Two electrons and a fixed charge of 1.2, lowest ¹Pᵉ state: a lower bound from the local energy, built term by term

Electrons 1 and 2 move around a fixed nucleus of charge 1.2. Their distances from it are a and b, and from each other u, and ∇ acts on the coordinates of both. E is the lowest level with orbital angular momentum 1 and even parity whose spatial wave function is symmetric in 1 and 2. In atomic units
  H = −∇²/2 + V, with V = −6/(5a) − 6/(5b) + 1/u.
A large variational calculation gives E ≈ −0.18501 (computed), and the continuum for this symmetry starts at −0.18 (the symmetry rules out s orbitals). The task is to prove a lower bound without a basis set.

Use Hylleraas's coordinates s = a + b, t = a − b and u. Let p = ab, and let c = (a² + b² − u²)/(2ab) be the cosine of the angle at the nucleus. So V = 1/u − 6s/(5p), and the configurations are |t| ≤ u ≤ s. The Cartesian coordinates x₁, y₁, x₂, y₂ are measured from the nucleus. The lowest state with angular momentum 0 about the z axis is unique and has no nodes beyond those that its symmetry forces, so it is χ times a function of s, t and u that is even in t, where χ = (x₁y₂ − y₁x₂)st. As ∇²χ = 0, ∇²(χf) = χΔf, where Δf = ∇²f + 2∇χ·∇f/χ. Then
  |∇s|² = 2, |∇t|² = 2, |∇u|² = 2, ∇s·∇t = 0, ∇s·∇u = s(1 − c)/u, ∇t·∇u = t(1 + c)/u, Δs = 4/s + 4s/p, Δt = 4/t − 4t/p, Δu = 12/u.

The local energy of φ = χ exp(−S) is
  W = Hφ/φ = V + ΔS/2 − |∇S|²/2.
For any state ψ of this form, integration by parts gives ⟨ψ|H − W|ψ⟩ = ∫|∇ψ − ψ∇φ/φ|²/2 ≥ 0, so E ≥ inf W (Barta's inequality). Here S must be finite inside the region. It may have cusps, but no kink across a surface, which would add a delta function to W. W is concave in the coefficients of S, so optimizing them is a convex problem with one constraint for each configuration, and only a few constraints are active. Adding a multiple of f to S changes W at the rate Δf/2 − ∇S·∇f. It can raise the best bound by at most its coefficient times the sum of these rates, weighted by the active constraints' Lagrange multipliers. Limits are for ε → 0⁺. Where W diverges, the constraint is that its leading coefficient is not negative, and the rates are those of that coefficient. The rates use the printed coefficients. Multipliers and optimized values are only computed. The multipliers add up to 1, apart from those where W diverges, and negligible ones are left out. “Proved” means that W ≥ the bound, with its denominators cleared, was verified rigorously for all configurations by Bernstein subdivision. Proved bounds are rounded down, and the gaps and their percentages come from the bounds and E as printed.

Start with S = αs + βu, for which
  W = 2α/s + (6β + 1)/u − α² − β² − αβs(1 − c)/u + 2(5α − 3)s/(5p).
With β = 0 and α = 0.6, E ≥ −0.36 is proved, which leaves a gap of 0.17 to the computed E.
At the optimum, the active constraints are:
  (1) s = 2/ε, t = 1/ε, u = 1/ε (both far away, in line on the same side of the nucleus): W → −α² − β², multiplier 1
  (2) s = 20 + ε, t = 20, u = 20 (electron 2 at the nucleus, in line on the same side of the nucleus): εW → 4α − 2.4, multiplier 0.3

Each new term comes from a scan of simple ones, with constants sized from the variational wave function. Every candidate in turn is added, with all the coefficients roughly optimized, and one is picked by how much of the gap it closes, with a penalty for a long Δf. The other candidates shown are sampled afterwards, favouring those that gain, but leaving out any that beat it or nearly tie. Pairs of the candidates shown are tried too, though some may be skipped. A pair is kept only if it looks clearly better than those tried that include the term picked and have no tiny coefficient. The search also tries dropping a term that it added earlier, or changing any constant in it. These tries are reported only when they are adopted.

Round 1. About 100 candidates are tried for a term γf, including these:
  f = t²u/s², Δf = 4t²(3 + 2c)/(s²u) + 12u/s² + 4t²u/s⁴ − 16t²u/(s²p).
  f = u³/(30 + s)³, Δf = 48u/(30 + s)³ − 18su(1 − c)/(30 + s)⁴ − 12u³/(s(30 + s)⁴) − 12su³/(p(30 + s)⁴) + 24u³/(30 + s)⁵.
  f = t⁴/s³, Δf = 40t²/s³ + 12t⁴/s⁵ − 28t⁴/(s³p).
  f = ln(20 + a) + ln(20 + b), Δf = 4/(a(20 + a)) + 2/(s(20 + a)) + 2/(t(20 + a)) − 1/(20 + a)² + 4/(b(20 + b)) + 2/(s(20 + b)) − 2/(t(20 + b)) − 1/(20 + b)².
  f = t²/s, Δf = 12/s − 12t²/(sp).
  f = u²/(s + u), Δf = 4(7s³ − 5s²u − 5st² + t²u)/(s(s + u)(s² − t²)).
  f = ln(100 + s), Δf = 4/(s(100 + s)) + 4s/(p(100 + s)) − 2/(100 + s)².
With all the coefficients optimized again:
  f | rates at (1), (2) | weighted sum | best γ | bound
  t²u/s² | 0.3, −16 | −4.5 | −0.046 | −0.280
  u³/(30 + s)³ | 0, −0.015 | −0.0045 | no gain (meaning under about 1% of what is left to gain)
  t⁴/s³ | 0.23, −28 | −8.2 | −0.019 | −0.289
  ln(20 + a) + ln(20 + b) | 0, 0.2 | 0.06 | 15 | −0.206
  t²/s | 0.3, −12 | −3.3 | −0.061 | −0.243
  u²/(s + u) | 0.13, −1 | −0.17 | no gain
  ln(100 + s) | 0, 0.033 | 0.0099 | no gain
Keep ln(20 + a) + ln(20 + b), so that S = αs + βu + γ(ln(20 + a) + ln(20 + b)).
With γ = 15, β = −0.007 and α = −0.08, E ≥ −0.207 is proved, which leaves a gap of 0.022.
At the optimum, the active constraints are:
  (1) s = 20.8, t = 14.1, u = 20.8 (in line on opposite sides of the nucleus): multiplier 0.5
  (2) s = 35.8, t = 30.3, u = 30.3 (in line on the same side of the nucleus): multiplier 0.43
  (3) s = 1/ε + 5.5, t = 1/ε, u = 1/ε (electron 1 far away, in line on the same side of the nucleus): W → −α² − 4αγ/91 − β² + 4βγ/91 − 8γ²/8281 + 8α/11 + 2824γ/91091 − 24/55, multiplier 0.07
Constraint (3) lies on s = 1/ε + ℓ, t = 1/ε, u = 1/ε for some ℓ, where
  W → 4(5α − 3)/(5ℓ) + 4γ/(ℓ(20 + 0.5ℓ)) − γ/(2(20 + 0.5ℓ)²) − (α + 0.5γ/(20 + 0.5ℓ))² − (β − 0.5γ/(20 + 0.5ℓ))².

Round 2. About 90 candidates are tried for a term δf, including these:
  f = t²/u, Δf = −4t²(3 + c)/u³ + 12/u − 8t²/(up).
  f = t²/(20 + s + u), Δf = 12/(20 + s + u) − 8t²/(p(20 + s + u)) − 4t²/(s(20 + s + u)²) − 4t²(4 + c)/(u(20 + s + u)²) − 4st²/(p(20 + s + u)²) + 4st²(1 − c)/(u(20 + s + u)³) + 8t²/(20 + s + u)³.
  f = t²/(2000 + t²), Δf = 12/(2000 + t²) − 8t²/(p(2000 + t²)) − 28t²/(2000 + t²)² + 8t⁴/(p(2000 + t²)²) + 16t⁴/(2000 + t²)³.
  f = u²/(10 + s)², Δf = 28/(10 + s)² − 8s(1 − c)/(10 + s)³ − 8u²/(s(10 + s)³) − 8su²/(p(10 + s)³) + 12u²/(10 + s)⁴.
  f = t²/(50 + s + u), Δf = 12/(50 + s + u) − 8t²/(p(50 + s + u)) − 4t²/(s(50 + s + u)²) − 4t²(4 + c)/(u(50 + s + u)²) − 4st²/(p(50 + s + u)²) + 4st²(1 − c)/(u(50 + s + u)³) + 8t²/(50 + s + u)³.
  f = st²/(500 + s² + t²), Δf = 12s/(500 + s² + t²) + 4t²/(s(500 + s² + t²)) − 4st²/(p(500 + s² + t²)) − 48st²/(500 + s² + t²)² − 8s³t²/(p(500 + s² + t²)²) + 8st⁴/(p(500 + s² + t²)²) + 16s³t²/(500 + s² + t²)³ + 16st⁴/(500 + s² + t²)³.
One more from the sample is left out, because its weighted sum of rates is unreliable.
With all the coefficients optimized again:
  f | rates at (1), (2), (3) | weighted sum | best δ | bound
  t²/u | 0.27, −1.0, −0.78 | −0.35 | −0.073 | −0.1953
  t²/(20 + s + u) | 0.028, −0.22, −0.28 | −0.10 | −0.10 | −0.1998
  t²/(2000 + t²) | −0.00062, −0.0031, 0 | −0.0016 | −1.9 | −0.2036
  u²/(10 + s)² | −0.024, 0.018, 0 | −0.0043 | −0.33 | −0.2047
  t²/(50 + s + u) | 0.0087, −0.14, −0.28 | −0.075 | −0.093 | −0.2017
  st²/(500 + s² + t²) | −0.045, −0.13, −0.027 | −0.080 | −0.13 | −0.1978
Keep t²/u, so that S = αs + βu + γ(ln(20 + a) + ln(20 + b)) + δt²/u.
With δ = −0.073, γ = 5, β = −0.07 and α = 0.25, E ≥ −0.1957 is proved, which leaves a gap of 0.011.
At the optimum, the active constraints are:
  (1) s = 32.1, t = 25.9, u = 29.2 (91° apart as seen from the nucleus): multiplier 0.95
  (2) s = 9.5, t = 0, u = 4.6 (58° apart as seen from the nucleus): multiplier 0.05

Round 3. About 90 candidates are tried for a term ηf, including these:
  f = su, Δf = 2s(7 − c)/u + 4u/s + 4su/p. It makes ε²W → −η² at s = 1/ε + 20, t = 0, u = 20, so η = 0.
  f = t⁴/(10 + s)³, Δf = 40t²/(10 + s)³ − 16t⁴/(p(10 + s)³) − 12t⁴/(s(10 + s)⁴) − 12st⁴/(p(10 + s)⁴) + 24t⁴/(10 + s)⁵.
  f = ln(100 + a²) + ln(100 + b²), Δf = 10/(100 + a²) + 4a/(s(100 + a²)) + 4a/(t(100 + a²)) − 4a²/(100 + a²)² + 10/(100 + b²) + 4b/(s(100 + b²)) − 4b/(t(100 + b²)) − 4b²/(100 + b²)².
  f = ln(5 + a) + ln(5 + b), Δf = 4/(a(5 + a)) + 2/(s(5 + a)) + 2/(t(5 + a)) − 1/(5 + a)² + 4/(b(5 + b)) + 2/(s(5 + b)) − 2/(t(5 + b)) − 1/(5 + b)².
One more from the sample is left out, because its weighted sum of rates is unreliable.
With all the coefficients optimized again:
  f | rates at (1), (2) | weighted sum | best η | bound
  t⁴/(10 + s)³ | 0.054, 0 | 0.051 | 0.0057 | −0.1951
  ln(100 + a²) + ln(100 + b²) | 0.0047, 0.037 | 0.0063 | 0.65 | −0.1918
  ln(5 + a) + ln(5 + b) | −0.0048, 0.0012 | −0.0045 | −1.0 | −0.1927
Keep ln(100 + a²) + ln(100 + b²), so that S = αs + βu + γ(ln(20 + a) + ln(20 + b)) + δt²/u + η(ln(100 + a²) + ln(100 + b²)).
With η = 0.6, δ = −0.074, γ = 6, β = −0.07 and α = 0.17, E ≥ −0.1921 is proved, which leaves a gap of 0.0071.
At the optimum, the active constraints are:
  (1) s = 26.8, t = 18.5, u = 22.2 (79° apart as seen from the nucleus): multiplier 0.84
  (2) s = 20, t = 17, u = 20 (in line on opposite sides of the nucleus): multiplier 0.16
  (3) s = ε, t = 0, u = ε (both at the nucleus, in line on opposite sides of the nucleus): εW → 10α + 6β + γ/2 + 6δ − 19/5, multiplier 0.00028

Round 4. About 90 candidates are tried for a term ζf, including these:
  f = t²/(200 + t²), Δf = 12/(200 + t²) − 8t²/(p(200 + t²)) − 28t²/(200 + t²)² + 8t⁴/(p(200 + t²)²) + 16t⁴/(200 + t²)³.
  f = ln(500 + s² + t²), Δf = 16(1750 + 3s² + 3t²)/(500 + s² + t²)².
  f = st²/(500 + s² + t²).
One more from the sample is left out, because its weighted sum of rates is unreliable.
With all the coefficients optimized again:
  f | rates at (1), (2), (3) | weighted sum | best ζ | bound
  t²/(200 + t²) | 0.000082, −0.024, 0 | −0.0038 | −0.33 | −0.1911
  ln(500 + s² + t²) | −0.0024, 0.0041, 0 | −0.0014 | −2.1 | −0.1899
  st²/(500 + s² + t²) | 0.034, −0.29, 0 | −0.018 | −0.051 | −0.1912
Keep ln(500 + s² + t²), so that S = αs + βu + γ(ln(20 + a) + ln(20 + b)) + δt²/u + η(ln(100 + a²) + ln(100 + b²)) + ζ ln(500 + s² + t²).
With ζ = −2, η = 1.2, δ = −0.03, γ = 9, β = −0.035 and α = 0.094, E ≥ −0.1901 is proved, which leaves a gap of 0.0051.
At the optimum, the active constraints are:
  (1) s = 22.2, t = 14.8, u = 19.2 (95° apart as seen from the nucleus): multiplier 0.7
  (2) s = 66, t = 54.7, u = 55.9 (36° apart as seen from the nucleus): multiplier 0.2
  (3) s = 17.1, t = 14.7, u = 17.1 (in line on opposite sides of the nucleus): multiplier 0.1

Round 5. About 90 candidates are tried for a term κf, including these:
  f = t⁴/(10 + s)³.
  f = 1/(200 + s + u), Δf = −4/(s(200 + s + u)²) − 12/(u(200 + s + u)²) − 4s/(p(200 + s + u)²) + 8/(200 + s + u)³ + 4s(1 − c)/(u(200 + s + u)³).
  f = st²/(2000 + s² + t²), Δf = 12s/(2000 + s² + t²) + 4t²/(s(2000 + s² + t²)) − 4st²/(p(2000 + s² + t²)) − 48st²/(2000 + s² + t²)² − 8s³t²/(p(2000 + s² + t²)²) + 8st⁴/(p(2000 + s² + t²)²) + 16s³t²/(2000 + s² + t²)³ + 16st⁴/(2000 + s² + t²)³.
  f = u²/(10 + s), Δf = 28/(10 + s) − 4s(1 − c)/(10 + s)² − 4u²/(s(10 + s)²) − 4su²/(p(10 + s)²) + 4u²/(10 + s)³.
  f = ln(200 + s + u), Δf = 4/(s(200 + s + u)) + 12/(u(200 + s + u)) + 4s/(p(200 + s + u)) − 4/(200 + s + u)² − 2s(1 − c)/(u(200 + s + u)²).
  f = ln(300 + s²), Δf = 12/(300 + s²) + 8s²/(p(300 + s²)) − 8s²/(300 + s²)².
  f = u²/(10 + u), Δf = 28/(10 + u) − 20u/(10 + u)² + 4u²/(10 + u)³.
The rates are left out, because not all their weighted sums are reliable.
With all the coefficients optimized again:
  f | best κ | bound
  t⁴/(10 + s)³ | 0.00066 | −0.1898
  1/(200 + s + u) | 490 | −0.1897
  st²/(2000 + s² + t²) | 0.011 | −0.1898
  u²/(10 + s) | 0.017 | −0.1894
  ln(200 + s + u) | −2.7 | −0.1897
  ln(300 + s²) | 0.067 | −0.1898
  u²/(10 + u) | 0.12 | −0.1884
Keep u²/(10 + u), so that S = αs + βu + γ(ln(20 + a) + ln(20 + b)) + δt²/u + η(ln(100 + a²) + ln(100 + b²)) + ζ ln(500 + s² + t²) + κu²/(10 + u).
With κ = 0.12, ζ = −2.7, η = 1.4, δ = −0.02, γ = 9.8, β = −0.137 and α = 0.071, E ≥ −0.1886 is proved, which leaves a gap of 0.0036.

So far, S = 0.071s − 0.137u + 9.8(ln(20 + a) + ln(20 + b)) − 0.02t²/u + 1.4(ln(100 + a²) + ln(100 + b²)) − 2.7 ln(500 + s² + t²) + 0.12u²/(10 + u)
gives E ≥ −0.1886. The gap is 2.1% of the first one, and 72% of the binding energy. Optimized, all the terms give −0.1884, and leaving out one that was added earlier would give:
  without ln(20 + a) + ln(20 + b): −0.208
  without t²/u: −0.1937
  without ln(100 + a²) + ln(100 + b²): −0.1945
  without ln(500 + s² + t²): −0.1916

The search went further. Those steps are left out, as each gained little or was not proved, but they did lead to a better bound. The best one proved is E ≥ −0.1883, which leaves a gap of 0.0033, and comes from
  S = −0.0226s − 0.145u + 11.7(ln(20 + a) + ln(20 + b)) − 0.02t²/u + 1.5(ln(100 + a²) + ln(100 + b²)) − 3.6 ln(500 + s² + t²) + 0.13u²/(10 + u) + 3 ln(2000 + s² + t²).